The Neumann gap of a polyomino of 20 squares

· · · · A · · · ·
· · · B C D · · ·
· · · E F G H · ·
· I J K L M N O P
Q R S T · · · · ·

With ∂ψ/∂n = 0 on the boundary of these 20 unit squares, the continuum −∇² has λ₁ = 0. Bound λ₂. Refine the bounds with high-order elements.

Bounds are rounded outwards (lower ones down, upper ones up). Widths come from the printed bounds.

Let m be the mean of ψ on a square. Over adjacent pairs, Σ(m − m′)² ≤ ∫|∇ψ|², and the variance within the squares is at most ∫|∇ψ|²/π². Adding the variances between and within them gives 1/λ₂ ≤ 1/a + 1/π², where a is the gap of the squares' graph Laplacian.

Dropping BE, DG, EK, GM, HN, RS and ST leaves a tree. Join every pair of squares by its path. By Cauchy–Schwarz, 20/a is at most the largest total length of the paths through one link.

link | smaller side | sizes | each side's summed distances to it | total length
FL | ABCDEFGH | 8, 12 | 11, 30 | 8×12 + 12×11 + 8×30 = 468
KL | IJKQRST | 7, 13 | 13, 29 | 7×13 + 13×13 + 7×29 = 463
JK | IJQRS | 5, 15 | 7, 43 | 5×15 + 15×7 + 5×43 = 395
LM | MNOP | 4, 16 | 6, 39 | 4×16 + 16×6 + 4×39 = 316
CF | ABCD | 4, 16 | 3, 46 | 4×16 + 16×3 + 4×46 = 296
IJ | IQR | 3, 17 | 3, 59 | 3×17 + 17×3 + 3×59 = 279
MN | NOP | 3, 17 | 3, 55 | 3×17 + 17×3 + 3×55 = 267
IR | QR | 2, 18 | 1, 76 | 2×18 + 18×1 + 2×76 = 206
NO | OP | 2, 18 | 1, 72 | 2×18 + 18×1 + 2×72 = 198
FG | GH | 2, 18 | 1, 50 | 2×18 + 18×1 + 2×50 = 154
QR | Q | 1, 19 | 0, 94 | 19 + 94 = 113
OP | P | 1, 19 | 0, 90 | 19 + 90 = 109
GH | H | 1, 19 | 0, 68 | 19 + 68 = 87
AC | A | 1, 19 | 0, 64 | 19 + 64 = 83
BC | B | 1, 19 | 0, 64 | 19 + 64 = 83
CD | D | 1, 19 | 0, 64 | 19 + 64 = 83
JS | S | 1, 19 | 0, 64 | 19 + 64 = 83
KT | T | 1, 19 | 0, 54 | 19 + 54 = 73
EF | E | 1, 19 | 0, 52 | 19 + 52 = 71

So a ≥ 5/117 and λ₂ ≥ 0.0425. The full Laplacian has the diagonal (1, 2, 4, 2, 3, 4, 4, 2, 2, 3, 4, 3, 3, 3, 2, 1, 1, 3, 3, 2). With 0.133 taken off it, the pivots are 0.867, 1.87, 2.18, 1.41, 2.16, 2.44, 2.30, 1.43, 1.87, 2.33, 2.71, 1.54, 0.891, −0.575, 3.61, 0.590, 0.867, 1.04, 0.877, 0.010. Only N's is negative, so a > 0.133 and λ₂ ≥ 0.131. From above, try a bilinear ψ with these corner values:

  ·   ·   ·   ·   6   5   ·   ·   ·   ·
  ·   ·   ·   3   4   6   7   ·   ·   ·
  ·   ·   ·   1   2   6   9  12   ·   ·
  · −19 −16  −7  −1   5  11  15  21  23
−23 −21 −17 −12  −5   5  11  17  21  23
−23 −21 −18 −13 −11   ·   ·   ·   ·   ·

Summed from A to T, ∫|∇ψ|² = (12 + 30 + 64 + 34 + 280 + 178 + 132 + 112 + 88 + 364 + 376 + 424 + 216 + 160 + 160 + 24 + 24 + 76 + 156 + 220)/6 = 1565/3, ∫ψ² = (996 + 240 + 760 + 1780 + 190 + 412 + 2226 + 5026 + 12034 + 6262 + 1594 + 244 + 2412 + 6640 + 12400 + 17436 + 17436 + 13378 + 8178 + 3886)/36 = 56765/18 and ∫ψ = −1/2. Without its mean, ψ gives λ₂ ≤ 0.166. On triangles of diameter h, Crouzeix–Raviart elements with Liu's correction, and conforming linear ones, give these lower and upper bounds:

h | edges | lower | upper | width/upper | time
1 | 134 | 0.139 | 0.167 | 17% | 9 ms
1/2 | 508 | 0.1476 | 0.1576 | 6.3% | 20 ms
1/4 | 1976 | 0.1505 | 0.1545 | 2.6% | 30 ms
1/8 | 7792 | 0.1517 | 0.1533 | 1.0% | 0.4 s (also bounding λ₃ to λ₆)

The finest mesh also proves λ₃ ≥ ρ = 0.314. For a normalized trial state u of energy Λ < ρ and a field σ with div σ = −Λu and σ·n = 0 on the walls, let η² = ∫|σ − ∇u|². Lehmann–Goerisch gives 1/λ₂ ≤ 1/Λ + ρη²/(Λ²(ρ − Λ)).

degree | triangles | η² | lower | upper Λ | width/upper | time
2 | 80 | 0.00287 | 0.1490 | 0.1545 | 3.6% | 10 ms
3 | 248, graded | 3.9×10⁻⁵ | 0.152424 | 0.1525004 | 0.050% | 30 ms
4 | 416, graded | 1.1×10⁻⁶ | 0.1524709 | 0.1524731 | 0.0014% | 70 ms